Particular solutions in a notched heptagon

The vertices are A(0, 0), B(5, 4), C(8, 1), D(9, 3), E(6, 7), F(5, 7) and G(3, 6), anticlockwise. Enclose the lowest eigenvalues of the continuum −∇² with hard walls.

Bounds are rounded outwards (lower ones down, upper ones up), and the relative error ε is rounded up.

In polar coordinates about a corner, with θ = 0 on the next side and continuous across the polygon, write [ν] = J_ν(1.2r) sin νθ. If ν is a multiple of 180°/angle, this vanishes on both adjacent sides. The sum u of the terms below solves −∇²u = 1.2²u exactly, and is fitted to be small on the walls. Every fit starts from an accurate finite-element estimate of the level.

corner | angle | terms | r, θ at (5, 5.5) | value there
A | 24.78° | −1.87[7.265] | 7.433, 9.1° | −0.56989
B | 263.66° | 1.59[0.683] + 0.24[1.365] − 0.98[2.048] − 0.22[2.731] + 0.45[3.413] | 1.500, 135.0° | 1.25335
C | 71.57° | 0.4[2.515] | 5.408, 60.3° | −0.03752
D | 116.57° | 0.48[1.544] + 0.43[3.088] | 4.717, 21.1° | 0.01650
E | 126.87° | 0.67[1.419] + 0.94[2.838] | 1.803, 56.3° | 0.40746
F | 153.43° | −0.12[1.173] + 0.21[2.346] + 0.95[3.519] | 1.500, 63.4° | −0.07104
G | 143.13° | 0.27[1.258] + 0.32[2.515] − 0.15[3.773] | 2.062, 102.5° | 0.00559

side | u at its midpoint, corner by corner | proved bound on its size along the side
AB | 0.096 + 0.037 − 0.155 + 0.018 − 0.012 = −0.016 | 0.028
BC | 0.473 + 0.182 − 0.347 − 0.260 − 0.038 = 0.010 | 0.026
CD | −0.028 − 0.084 + 0.027 + 0.066 + 0.055 = 0.036 | 0.037
DE | 0.131 − 0.230 + 0.116 + 0.124 − 0.124 = 0.017 | 0.024
EF | −0.270 + 0.436 − 0.093 − 0.014 − 0.028 = 0.031 | 0.042
FG | −0.367 + 0.283 − 0.035 − 0.105 + 0.269 = 0.045 | 0.050
GA | −0.066 + 0.085 + 0.094 − 0.272 + 0.142 = −0.017 | 0.058

On the disc of radius 1.3 about (5, 5.5), the angular mean of u is 1.004 J₀(1.2r), whose square integrates to 1.004²π×1.3²(J₀² + J₁²), with J₀ = 0.478 and J₁ = 0.566 at the rim. So ‖u‖ ≥ 1.71. Then ε = (wall maximum)√area/‖u‖ ≤ 0.058√24.5/1.71 ≤ 0.17, and Moler–Payne puts a level between 1.2²/(1 ± ε), in [1.23, 1.74]. It is λ₁, since finite elements prove λ₂ ≥ 2.20. Longer sums, with the wavenumber refitted, give:

terms | relative error ε | lower | upper | time
24 | 0.071 | 1.36 | 1.58 | 0.4 s
32 | 0.0056 | 1.458 | 1.475 | 0.6 s
40 | 0.0017 | 1.4641 | 1.4692 | 0.7 s
48 | 6.8×10⁻⁵ | 1.46649 | 1.46670 | 0.8 s

With one corner left out and all 40 terms placed at the others, ε is useless without B (ν = 0.683), 0.056 without G (ν = 1.258), 0.039 without F (ν = 1.173), 0.033 without E (ν = 1.419), 0.0056 without D (ν = 1.544), 0.0015 without C (ν = 2.515) and 0.0013 without A (ν = 7.265).

Higher levels are enclosed in the same way, and numbered by finite-element bounds on their neighbours.

level | the one before ≤ | the next ≥ | ε, 48 terms | enclosure
2 | 1.47 | 2.80 | 0.00025 | 2.2226 to 2.2238
3 | 2.23 | 3.68 | 0.00028 | 2.8342 to 2.8359
4 | 2.84 | 4.34 | 0.0013 | 3.7287 to 3.7385